13 + 6 unequal charges on the sphere S² with the Coulomb repulsion 1/r

19 classical particles lie on the unit sphere in ℝ³: 13 of kind A with charge q = 1 and 6 of kind B with charge q = 2. A pair at chord distance r has the energy qq′ times 1/r. Enclose the lowest total energy E₀.

Bounds are rounded outwards (lower ones down, upper ones up). Unless stated otherwise, gaps come from the printed bounds.

With t = x·y = 1 − r²/2, two unit charges have f(t) = 1/(2 − 2t)^(1/2). The zonal polynomials of S² are P₁ = t, P₂ = (3t² − 1)/2, P₃ = (5t³ − 3t)/2, P₄ = (35t⁴ − 30t² + 3)/8, … By the addition theorem, Σ_ij z_i z_j P_k(t_ij) ≥ 0 for any weights z.

First take z = q. Then any h = Σ c_k P_k ≤ f with c₁, c₂, … ≥ 0 gives E₀ ≥ [625c₀ − 37h(1)]/2, as Σq = 25 and Σq² = 37. That is the Delsarte–Yudin problem for M = 625/37 ≈ 16.892 equal particles. If their low multipoles vanished, a particle's partners would have Σ t^j = M⟨t^j⟩ − 1, with the uniform average ⟨t^j⟩, that is −1, 4.6306, −1, 2.3784, −1, 1.4131, … The best h of degree m touches f at the nodes t of their Gauss or Radau rule, with weights w, and proves 18.5 Σ w f. The table uses the unrounded t and w.
m | t (w) | f(t) | lower bound
1 | −0.063 (15.89) | 0.6859 | 201.6
2 | −1 (3.92), 0.244 (11.97) | 0.5000, 0.8131 | 216.3
3 | −0.614 (7.73), 0.459 (8.16) | 0.5566, 0.9611 | 224.73
4 | −1 (1.67), −0.366 (7.78), 0.546 (6.44) | 0.5000, 0.6049, 1.049 | 227.58
5 | −0.815 (3.87), −0.157 (6.62), 0.592 (5.4) | 0.5248, 0.6573, 1.108 | 228.72
6 | −1 (0.5), −0.748 (3.86), −0.122 (6.27), 0.598 (5.27) | 0.5000, 0.5348, 0.6676, 1.115 | 228.81

A single h touches f at the same t for all pairs, whatever their charges. Instead give pairs of the kinds a and b their own h_ab = c_ab + Σ G_k[a, b] P_k ≤ f. If the matrices G_k are positive semidefinite, each multipole term T_k = ½ Σ_ij q_i q_j G_k[a_i, a_j] P_k(t_ij) is nonnegative, and E is a constant plus Σ_pairs qq′(f − h_ab) + Σ T_k. A certificate of degree 4, checked in interval arithmetic, is
h_AA = 0.85036 + 0.5961 P₁ + 0.3711 P₂ + 0.2043 P₃ + 0.0789 P₄
h_AB = 0.84272 + 0.5603 P₁ + 0.3244 P₂ + 0.1566 P₃ + 0.0497 P₄
h_BB = 0.83229 + 0.5267 P₁ + 0.2836 P₂ + 0.1206 P₃ + 0.0314 P₄
The G_k pass an exact positivity test, with determinants 3.0×10⁻⁵, 8.6×10⁻⁶, 0.00012, 7.4×10⁻⁶. The constant is qq′c_ab for each pair, less ½q² Σ_k G_k[a, a] for each particle:
E₀ ≥ 78 × 0.85036 + 156 × 0.84272 + 60 × 0.83229 − 6.5 × 1.2504 − 12 × 0.9623 = 228.0546.

Semidefinite programs give the best certificates. The middle columns are the dual optimum's nearest shell with at least 0.05 partners, as t (partners), and are uncertified.
degree | A around A | A around B | B around B | lower bound | seconds
1 | −0.022 (12) | −0.065 (13) | −0.11 (5) | 201.7 | 0.09
2 | 0.301 (9.53) | 0.24 (9.2) | 0.174 (4.13) | 216.5 | 0.1
4 | 0.63 (5.03) | 0.536 (4.88) | 0.43 (2.51) | 228.06 | 0.2
5 | 0.696 (3.76) | 0.58 (4.39) | 0.447 (2.17) | 229.451 | 0.3
7 | 0.714 (2.66) | 0.6 (5.25) | 0.448 (1.13) | 229.809 | 0.4
12 | 0.711 (2.51) | 0.605 (5.39) | 0.471 (0.79) | 229.8532 | 0.7
20 | 0.711 (2.51) | 0.605 (5.39) | 0.47 (0.79) | 229.8537 | 1.4

The best of 800 numerical descents (point group C1) has its nearest pairs in these ranges (up to four in a row).
pairs | t (partners) | energy of all such pairs
A around A | 0.76 to 0.67 (2.92), 0.27 to −0.08 (3.69), −0.2 to −0.31 (1.54), −0.5 to −0.52 (0.46) | 62.56289
A around B | 0.65 to 0.55 (4.67), 0.09 to −0.14 (3.67), −0.22 (0.17), −0.38 to −0.47 (1.33) | 125.01232
B around B | 0.49 to 0.47 (1.33), −0.09 to −0.26 (2.33), −0.79 to −0.82 (0.67), −0.89 (0.33) | 42.34850
So 229.8537 ≤ E₀ ≤ 229.9238. Relative to the correlation energy (the 64.08 saved over random positions), the gap is 1.7% with a single h of degree 6, and with matrices 44% at degree 1, 21% at 2, 2.9% at 4, 0.74% at 5, 0.18% at 7, 0.11% at 12 and 0.11% at 20.

From unrounded values, the last gap comes from f − h on AA pairs (27%), f − h on AB pairs (16%), T₂ (10%), T₈ (10%) and other terms, each no larger (37% in all). In the degree-20 certificate, the top eigenvectors of G₁, G₂, …, times the charges, weight a B 1.83, 1.66, 1.43, 1.14, 0.76, 0.24 times as much as an A, against the charge ratio 2.